Proving the ground-state spin of a seven-site cluster with 13 bonds as the repulsion varies

The seven sites have one orbital each, and the 13 bonds are 1–2–…–7, 1–7, 2–5, 3–5, 3–6, 3–7, 4–7 and 5–7. The Hamiltonian is H = −t Σ hᵢⱼ + U Σ nᵢ↑nᵢ↓ + V Σ (nᵢ − 1)(nⱼ − 1), where hᵢⱼ = Σσ (c†ᵢσ cⱼσ + h.c.) hops along a bond. Here t = 1 and V = 1 on the bonds, so energies are in units of t.

E(S) is the finite model's lowest energy with six electrons and total spin S. Which spin is lowest at each point of 0.5 ≤ U ≤ 4?

Lower bounds are rounded down, intervals where the spin is proved are rounded inwards, and those that contain a crossing outwards. Percentages come from the printed intervals.

The one-electron levels are −4.023, −0.825, −0.153, 0, 1, 1.767 and 2.234, so six free electrons close a shell below a gap of 0.153. Values on a grid prove nothing in between, but each E is a minimum of functions linear in U, and so is concave. It therefore lies above the chord through any two lower bounds, between their points, and below the straight line ⟨H(U)⟩ of any one trial state, whose slope is that state's number of doubly occupied sites. The lower bounds below come from verified Cholesky factorizations (the numbers of multiplets are 490 for S = 0 and 588 for S = 1; 2.1 s in all), and the lines from the lowest state at each point, rounded upwards.

U | E(0) ≥ | line above E(0) | E(1) ≥ | line above E(1) | other spins ≥
0.5 | −10.7431 | −11.653 + 1.8201U | −10.3735 | −11.0548 + 1.3627U | −8.4329
1.3 | −9.3647 | −11.4706 + 1.62U | −9.3424 | −10.9166 + 1.2111U | −7.8515
1.36 | −9.2680 | −11.4481 + 1.6031U | −9.2701 | −10.9002 + 1.1987U | −7.8094
1.5 | −9.0551 | −10.7264 + 1.1143U | −9.1043 | −10.8586 + 1.1696U | −7.7123
2 | −8.5301 | −10.5069 + 0.9885U | −8.5462 | −10.6705 + 1.0623U | −7.3760
2.2 | −8.3371 | −10.4104 + 0.9425U | −8.3381 | −10.5789 + 1.0186U | −7.2464
2.5 | −8.0642 | −10.2579 + 0.8776U | −8.0424 | −10.4257 + 0.9534U | −7.0575
3 | −7.6506 | −9.9873 + 0.779U | −7.5923 | −10.1359 + 0.8479U | −6.7580
4 | −6.9576 | −9.4124 + 0.6138U | −6.8410 | −9.4841 + 0.6609U | −6.2188

The lines above E(0) from U = 3 and 4 meet at U ≈ 3.480, at a height of −7.2764. The nearest rival chord, under E(1), is at −7.2317 there and clears both ends too, so S = 0 on that whole interval. Between U = 0.5 and 1.3, the chord under E(1) minus the line −11.653 + 1.8201U above E(0) goes from 0.36945 to −0.05553, which gives S = 0 from 0.5 up to 1.195. Between U = 1.36 and 1.3, the chord under E(0) minus the line −10.9002 + 1.1987U above E(1) goes from 0.001968 to −0.02281, which gives S = 1 from 1.36 down to 1.356. The points were chosen one at a time, each near the middle of a stretch that was still open, skipping any where the two lowest E(S) nearly tie numerically at both ends. Using every interval's chords and the lines from its two ends, they decide this much:

point added | proved | share of the range left open
0.5 and 4 | S = 0 on (0.5, 0.95) and (3.71, 4) | 79%
2 | S = 0 on (0.5, 1.11) and (3.52, 4); S = 1 on (1.97, 2.05) | 67%
3 | S = 0 on (0.5, 1.11) and (2.67, 4); S = 1 on (1.97, 2.08) | 41%
1.5 | S = 0 on (0.5, 1.17) and (2.67, 4); S = 1 on (1.41, 2.08) | 24%
2.5 | S = 0 on (0.5, 1.17) and (2.34, 4); S = 1 on (1.41, 2.12) | 13%
1.3 | S = 0 on (0.5, 1.35) and (2.34, 4); S = 1 on (1.37, 2.12) | 6.9%
2.2 | S = 0 on (0.5, 1.351) and (2.228, 4); S = 1 on (1.367, 2.208) | 1.0%
1.36 | S = 0 on (0.5, 1.354) and (2.228, 4); S = 1 on (1.356, 2.208) | 0.63%

The singlet and the triplet cross somewhere in 1.354 ≤ U ≤ 1.356. At U = 1.36 their lines' slopes are 1.6031 and 1.1987, so raising U favours the triplet. The triplet and the singlet cross somewhere in 2.208 ≤ U ≤ 2.228. At U = 2.2 their lines' slopes are 1.0186 and 0.9425, so raising U favours the singlet.